The best order of 7 unequal line charges in a linear harmonic trap

7 classical particles move on the x axis: 4 of kind A (charge q = 1, trap energy x²), 1 of kind B (charge q = 2, trap energy 1.5x²), 1 of kind C (charge q = 3, trap energy 1.5x²) and 1 of kind D (charge q = 4, trap energy 0.5x²). A pair at distance r adds −qq′ ln r. Find the order in the ground state, and enclose its energy E₀.

Bounds, including the cost of other orders, are rounded outwards (lower ones down, upper ones up), and the closest rival's energy down and its slack up. Percentages come from the printed bounds.

Clusters first. Write each trap energy as kx²/2. The k total 15, so Lagrange's identity bounds the trap energy below by Σ_pairs kk′r²/30, and each pair can be minimized alone.
pair | number | energy | best r | minimum
AA | 6 | (2/15)r² − ln r | 1.936 | −0.1609
AB | 4 | (1/5)r² − 2 ln r | 2.236 | −0.6094
AC | 4 | (1/5)r² − 3 ln r | 2.739 | −1.5224
AD | 4 | (1/15)r² − 4 ln r | 5.477 | −4.8024
BC | 1 | (3/10)r² − 6 ln r | 3.162 | −3.9078
BD | 1 | (1/10)r² − 8 ln r | 6.325 | −10.7555
CD | 1 | (1/10)r² − 12 ln r | 7.746 | −18.5661
So E₀ ≥ −61.94. The sum of a triple's three such pair energies has the minimum (certified as below) AAA −0.136 (×4), AAB −0.922 (×6), AAC −2.747 (×6), AAD −9.563 (×6), BAC −5.515 (×4), BAD −16.036 (×4), CAD −24.876 (×4), CBD −32.968 (×1). Each pair lies in 5 triples, and dividing the total by 5 gives E₀ ≥ −59.73. The 35 clusters of 4, divided by 10, give −58.17. The 21 clusters of 5, divided by 10, give −56.94.

In a fixed order each pair energy is convex in x′ − x, so it lies above its tangent at trial positions, a constant force qq′/r. The particles then decouple. With G the net force on one from the others, minimizing kx²/2 − Gx gives E ≥ E_trial − Σ (kx − G)²/(2k) for that whole order. Take CAAAABD at −2.7, −1.2, −0.6, 0, 0.6, 1.5, 5.9. For each later particle, a row gives the distance, the pair energy and the force on that particle.
C₁ | 1.5, −1.216, 2 | 2.1, −2.226, 1.429 | 2.7, −2.98, 1.111 | 3.3, −3.582, 0.909 | 4.2, −8.611, 1.429 | 8.6, −25.821, 1.395
A₂ | 0.6, 0.511, 1.667 | 1.2, −0.182, 0.833 | 1.8, −0.588, 0.556 | 2.7, −1.987, 0.741 | 7.1, −7.84, 0.563
A₃ | 0.6, 0.511, 1.667 | 1.2, −0.182, 0.833 | 2.1, −1.484, 0.952 | 6.5, −7.487, 0.615
A₄ | 0.6, 0.511, 1.667 | 1.5, −0.811, 1.333 | 5.9, −7.1, 0.678
A₅ | 0.9, 0.211, 2.222 | 5.3, −6.671, 0.755
B₆ | 4.4, −11.853, 1.818
particle | G | kx | slack
C₁ | −8.273 | −8.1 | 0.0050
A₂ | −2.36 | −2.4 | 0.00040
A₃ | −0.971 | −1.2 | 0.013
A₄ | −0.067 | 0 | 0.0011
A₅ | 0.988 | 1.2 | 0.011
B₆ | 4.859 | 4.5 | 0.021
D₇ | 5.824 | 5.9 | 0.0029
The rows' pair energies sum to −44.436 − 10.086 − 8.642 − 7.4 − 6.46 − 11.853, and the trap adds 33.875. The minimum for CAAAABD is therefore in [−55.057, −55.001].

trial for CAAAABD | lower | upper | gap/(Σ_pairs qq′)
equal spacing 1.4 from −3.7, matched to the equilibrium | −91 | −33 | 85%
equilibrium rounded to 0.1 | −55.057 | −55.001 | 0.082%
equilibrium rounded to 0.01 | −55.01777 | −55.01691 | 0.0013%
equilibrium rounded to 0.001 | −55.017086 | −55.017067 | 2.8×10⁻⁵%
Here Σ_pairs qq′ = 68. Measured from the final upper bound, the cluster bounds leave 10%, 6.9%, 4.6% and 2.8%.

The closest rival, CBAAAAD, taken at −2.8, −1, −0.2, 0.4, 1, 1.7, 5.8, has the unbalanced forces 0.124, −0.512, 0.361, 0.056, 0.028, −0.244, −0.012, so it can't go below its energy less its slack, −54.526 − 0.095 = −54.621. Certifying all 105 orders (up to reflection) at their equilibria, in interval arithmetic, took 0.2 s. The table has the lowest 14 and the highest two.
rank | order | spacings | E, at least
1 | CAAAABD | 1.53, 0.61, 0.57, 0.59, 0.95, 4.33 | −55.017071
2 | CBAAAAD | 1.75, 0.87, 0.58, 0.59, 0.66, 4.13 | −54.548
3 | CAAABAD | 1.54, 0.62, 0.58, 0.84, 0.86, 4.14 | −54.426
4 | CABAAAD | 1.54, 0.83, 0.81, 0.60, 0.66, 4.14 | −54.218
5 | CAABAAD | 1.54, 0.62, 0.80, 0.80, 0.67, 4.14 | −54.178
6 | BAAAACD | 1.04, 0.59, 0.57, 0.59, 1.27, 4.44 | −51.97
7 | ACAAABD | 0.90, 1.22, 0.59, 0.59, 0.96, 4.34 | −51.41
8 | BCAAAAD | 1.34, 1.14, 0.59, 0.59, 0.66, 4.15 | −51.20
9 | ABAAACD | 0.82, 0.89, 0.58, 0.59, 1.27, 4.44 | −50.86
10 | ACAABAD | 0.90, 1.22, 0.60, 0.85, 0.86, 4.16 | −50.80
11 | ACBAAAD | 0.89, 1.46, 0.82, 0.60, 0.66, 4.15 | −50.53
12 | ACABAAD | 0.90, 1.23, 0.83, 0.80, 0.67, 4.16 | −50.53
13 | BAAACAD | 1.04, 0.59, 0.58, 1.06, 1.00, 4.16 | −50.18
14 | AABAACD | 0.66, 0.76, 0.83, 0.60, 1.28, 4.44 | −50.17
104 | AACDABA | 0.61, 0.80, 1.73, 1.04, 0.86, 0.76 | −17.20
105 | AABDCAA | 0.62, 0.70, 1.32, 1.73, 0.80, 0.61 | −16.28
The first equilibrium's energy is at most −55.017070. So −55.017071 ≤ E₀ ≤ −55.017070, and the ground state is CAAAABD. Any inequivalent order costs at least 0.46 more, about 0.68% of Σ_pairs qq′.